A sum of squares for a compass model on an infinite chain of corner-sharing tetrahedra

Each site has a spin ½ with Pauli matrices X, Y, Z, and a string is a product of these. H is the sum of h over all shifts of the site numbers by multiples of 3. Enclose the ground-state energy per cell, e₀, for
  (a) h = −2Y₁Y₂ − 2Z₁Z₃ − 2X₁X₄ − 3X₂X₃ − 3Z₂Z₄ − 3X₃X₄
  (b) h = −3Y₁Y₂ − 3Z₁Z₃ − X₁X₄ − 3X₂X₃ − 3X₂X₄ − 3Z₃Z₄

Bounds are rounded outwards (lower ones down, upper ones up). Unless stated otherwise, percentages come from the rounded numbers as printed.

(a) Giving each term its own lowest eigenvalue, e₀ ≥ −15. The aim is to write the energy as a constant plus squares A†A, whose means cannot be negative. H is unchanged by shifts. Average the ground state over them, and write ≃ between operators that then have equal means. In A†A, two strings with real coefficients leave a cross term only if they commute, and a relative factor i reverses that. Take
  A₁ = 6 − Y₁Y₂ − 2Z₁Z₃ − 2X₁X₄ − 3X₂X₃ − Z₂Z₄
    A₁² = 55 − 12Y₁Y₂ − 24Z₁Z₃ − 24X₁X₄ − 36X₂X₃ − 12Z₂Z₄ + 4Z₁Z₂Z₃Z₄ + 12X₁X₂X₃X₄
  A₂ = 4 − 2Z₂Z₄ − 3X₃X₄ − Y₄Y₅
    A₂² = 30 − 16Z₂Z₄ − 24X₃X₄ − 8Y₄Y₅ ≃ 30 − 16Z₂Z₄ − 24X₃X₄ − 8Y₁Y₂
Let W = 2A₁² + 3A₂², and compare it with the energy term by term:
operator | coefficient in W | in 24h
Y₁Y₂ | 2·(−12) + 3·(−8) = −48 | −48
Z₁Z₃ | 2·(−24) = −48 | −48
X₁X₄ | 2·(−24) = −48 | −48
X₂X₃ | 2·(−36) = −72 | −72
Z₂Z₄ | 2·(−12) + 3·(−16) = −72 | −72
X₃X₄ | 3·(−24) = −72 | −72
Z₁Z₂Z₃Z₄ | 2·4 = 8 | 0
X₁X₂X₃X₄ | 2·12 = 24 | 0
1 | 2·55 + 3·30 = 200 | 0
So 24h ≃ W − 200 − 8Z₁Z₂Z₃Z₄ − 24X₁X₂X₃X₄. As ⟨W⟩ ≥ 0 and no string's mean exceeds 1 in size, e₀ ≥ (−200 − 8 − 24)/24 = −29/3 ≥ −9.6667.

For an upper bound, take these blocks side by side (unnormalized, with Z = 1 on ↑), repeated every three sites:
  4|↑↑⟩ + 3|↑↓⟩ + 3|↓↑⟩ + 4|↓↓⟩ on sites 2 and 4, with ⟨X₂⟩ = ⟨X₄⟩ = 24/25, ⟨Y₂⟩ = ⟨Y₄⟩ = ⟨Z₄⟩ = 0, ⟨Z₂Z₄⟩ = 7/25
  |↑⟩ + |↓⟩ on site 3, with ⟨X₃⟩ = 1, ⟨Z₃⟩ = 0
A term's mean is the product of its parts' means in the blocks. This gives ⟨h⟩ = −2·(24/25)·(24/25) − 3·(24/25) − 3·(7/25) − 3·(24/25) = −8.4432.

Hence −9.6667 ≤ e₀ ≤ −8.4432, a gap of 14% of the trial energy's depth below the spectrum's mean (at 0). A ring of 12 sites gives −8.812 (uncertified). Of the unrounded lower bound's slack in that ring, in shares rounded to add up, the squares in turn hold 27%, 28%, and the leftover terms 45%.

(b) Term by term, e₀ ≥ −16. Average as before. Take
  A₁ = 2X₁X₄ − iY₁Z₂X₄ − 2X₃X₄
    A₁†A₁ = 9 + 4Z₁Z₂ − 8X₁X₃
  A₂ = 10 − 3Y₁Y₂ − 6Z₁Z₃ − 6X₂X₃ − X₁X₂
    A₂² = 182 − 60Y₁Y₂ − 120Z₁Z₃ − 120X₂X₃ − 20X₁X₂ − 6Z₁Z₂ + 12X₁X₃
  A₃ = 6Z₃ − 10Z₄ + 2iX₁Y₄ + 6iX₂Y₄ − 3iX₄Y₅
    A₃†A₃ = 185 − 120Z₃Z₄ − 40X₁X₄ − 120X₂X₄ − 60Y₄Y₅ + 24X₁X₂ ≃ 185 − 120Z₃Z₄ − 40X₁X₄ − 120X₂X₄ − 60Y₁Y₂ + 24X₁X₂
Let W = 3A₁†A₁ + 2A₂² + 2A₃†A₃:
operator | in W | in 80h
Y₁Y₂ | 2·(−60) + 2·(−60) = −240 | −240
Z₁Z₃ | 2·(−120) = −240 | −240
X₁X₄ | 2·(−40) = −80 | −80
X₂X₃ | 2·(−120) = −240 | −240
X₂X₄ | 2·(−120) = −240 | −240
Z₃Z₄ | 2·(−120) = −240 | −240
Z₁Z₂ | 3·4 + 2·(−6) = 0 | 0
X₁X₃ | 3·(−8) + 2·12 = 0 | 0
X₁X₂ | 2·(−20) + 2·24 = 8 | 0
1 | 3·9 + 2·182 + 2·185 = 761 | 0
So 80h ≃ W − 761 − 8X₁X₂. Thus e₀ ≥ (−761 − 8)/80 = −9.6125.

For an upper bound, take these blocks side by side, repeated every six sites:
  4|↑↑⟩ − 4|↑↓⟩ − 2|↓↑⟩ + |↓↓⟩ on sites 1 and 2, with ⟨X₁⟩ = −24/37, ⟨Z₁⟩ = 27/37, ⟨X₂⟩ = −36/37, ⟨Y₁Y₂⟩ = 8/37
  6|↑↑⟩ − 2|↑↓⟩ − 2|↓↑⟩ + |↓↓⟩ on sites 3 and 4, with ⟨X₃⟩ = ⟨X₄⟩ = −28/45, ⟨Z₃⟩ = ⟨Z₄⟩ = 7/9, ⟨Y₄⟩ = 0, ⟨Z₃Z₄⟩ = 29/45
  3|↑↑⟩ − |↑↓⟩ − 3|↓↑⟩ + |↓↓⟩ on sites 5 and 6, with ⟨X₅⟩ = −1, ⟨Y₅⟩ = 0, ⟨Z₆⟩ = 4/5, ⟨X₅X₆⟩ = 3/5
The terms of h and of its shift by 3 give e₀ ≤ [−3·(8/37) − 3·(27/37)·(7/9) − (−24/37)·(−28/45) − 3·(−36/37)·(−28/45) − 3·(−36/37)·(−28/45) − 3·(29/45) − 3·(7/9)·(4/5) − (−28/45)·(−24/37) − 3·(3/5) − 3·(−1)·(−24/37) − 3·(4/5)·(27/37)]/2 = −8929/1110 ≤ −8.0441.

Hence −9.6125 ≤ e₀ ≤ −8.0441, a gap of 19% of the trial energy's depth below the spectrum's mean (at 0). A ring of 12 sites gives −8.699. The squares hold 10%, 38%, 50%, and the leftover terms 2%.